Bounds from concavity in the Kondo–Hubbard model on a two-dimensional net with pentagons and three sites per cell at n = 5/3

Spin-½ electrons move on an infinite two-dimensional lattice with sites A, B and C in each cell. Each site i also has a localized spin ½, labelled i′. Each cell's bonds, with the far end's cell offset in brackets, are of two types:
  α: A–B, B–C, B–A(1,0), C–B(1,1)
  β: B–B(0,1)
Coordination numbers are 2 for A and C, and 6 for B.

  H = −Σ_bonds t T_ij + Σ_sites [U d_i + J_K S_i·S_i′],

with T_ij = Σ_σ (c†_iσ c_jσ + h.c.), n_i = n_i↑ + n_i↓, d_i = n_i↑ n_i↓ and S_i the spin at i. Here t = 1, U = 10 and J_K = 6. There are n = 5/3 electrons per site, or 5 per cell, and e is the ground-state energy per site. What do energy bounds at other values of J_K prove about w = ⟨∂H/∂J_K⟩ per site, in any ground state at J_K = 6?

Bounds on e and w are rounded outwards (lower ones down, upper ones up). Gaps come from the printed numbers.

Here w = (2/3)⟨S_i·S_i′ on A and C⟩ + (1/3)⟨S_i·S_i′ on B⟩, averaged over equivalent terms. The ground state at J_K = 6 is a trial state at any other J_K, so e(J_K) ≤ e(6) + (J_K − 6)w. A lower bound at a larger J_K therefore limits w from below, and one at a smaller J_K from above.

Lower bounds come from Anderson's argument. In a symmetry-averaged state equivalent terms have equal means, so one cell of H − μ Σ n_i has the same mean as any cluster operator h with the same total coefficient for each type of term. That mean is at least the lowest level of h over all particle numbers. The equivalent sites are A ~ C. The coefficients are optimized on the sites A00 B00 B01, and then on B00 C00 B01 A11 B11, there with T_ij and S_i·S_j allowed on further pairs, in 2 s a point. Sites are named by position, so B10 is site B of cell (1,0). Upper bounds are from mean-field states or strips in matrix-product states of bond dimension up to 64. The gap between the two is given relative to the energy that the upper bound gains over uncorrelated sites, filled at random so as to minimize just the on-site terms.

At J_K = 6, with sites numbered from 1 as listed, the coefficients on three sites, at μ = 15.98, round to
  h = −4 T_12 − T_23 + 12 S_1·S_1′ + 4.77 S_2·S_2′ + 1.23 S_3·S_3′ + 20 d_1 + 2.68 d_2 + 7.32 d_3 − 31.96 n_1 − 8.08 n_2 − 7.9 n_3.
With 0, 1, 2, … electrons the lowest levels are about 0.00, −41.44, −54.02, −62.77, −66.992, −66.995, −65.88. The proved minimum gives e ≥ [−66.9953 + 15.98 × 5]/3 ≥ 4.301.

At J_K = 12, the coefficients on three sites, at μ = 20.27, round to
  h = −4 T_12 − T_23 + 24 S_1·S_1′ + 9.57 S_2·S_2′ + 2.43 S_3·S_3′ + 20 d_1 + 0.01 d_2 + 9.99 d_3 − 40.54 n_1 − 8.78 n_2 − 11.49 n_3.
The levels are about 0.00, −58.86, −75.45, −88.63, −92.636, −92.635, −91.62. The proved minimum gives e ≥ [−92.6364 + 20.27 × 5]/3 ≥ 2.904.

The table's other lower bounds, including all those on 5 sites, come from separate certificates that are not shown. Unless stated otherwise, what follows uses the better lower bound in each row.
J_K | lower bound, 3 sites | lower bound, 5 sites | upper bound | uncorrelated sites | gap
0 | 5.477 | 5.648 | – | – | –
1.5 | 5.242 | 5.403 | – | – | –
3 | 4.948 | 5.106 | 5.456 | 5.917 | 76%
4.5 | 4.632 | 4.783 | – | – | –
6 | 4.301 | 4.446 | 4.761 | 5.167 | 78%
9 | 3.613 | 3.745 | – | – | –
12 | 2.904 | 3.027 | 3.301 | 3.667 | 75%
18 | 1.455 | 1.563 | – | – | –
24 | −0.016 | 0.084 | – | – | –

The chords from J_K = 6 are:
  to 0: w ≤ (4.761 − 5.648)/6 ≤ −0.147
  to 1.5: w ≤ (4.761 − 5.403)/4.5 ≤ −0.142
  to 3: w ≤ (4.761 − 5.106)/3 ≤ −0.115
  to 4.5: w ≤ (4.761 − 4.783)/1.5 ≤ −0.014
  to 9: w ≥ (3.745 − 4.761)/3 ≥ −0.339
  to 12: w ≥ (3.027 − 4.761)/6 ≥ −0.289
  to 18: w ≥ (1.563 − 4.761)/12 ≥ −0.267
  to 24: w ≥ (0.084 − 4.761)/18 ≥ −0.260
So −0.260 ≤ w ≤ −0.147, from J_K = 24 and 0. The trial state has −0.238 (uncertified). With three sites the range is −0.266 to −0.119. The short chord to 9 is not the best, and over so small a step the gap 0.315 amounts to 0.11 in w.

At J_K = 3 the best chords go to 24 and 0: w ≥ (0.084 − 5.456)/21 ≥ −0.256 and w ≤ (5.456 − 5.648)/3 ≤ −0.064, against −0.222 in the trial state.
At J_K = 12 the best chords go to 24 and 3: w ≥ (0.084 − 3.301)/12 ≥ −0.269 and w ≤ (3.301 − 5.106)/9 ≤ −0.200, against −0.246 in the trial state.
These two ranges overlap, so they do not prove that w changes at all. Concavity also fills in the table: e(7.5) is at least the average of 4.446 and 3.745, so at least 4.095, and at most 4.761 + 1.5 × (−0.147) ≤ 4.541.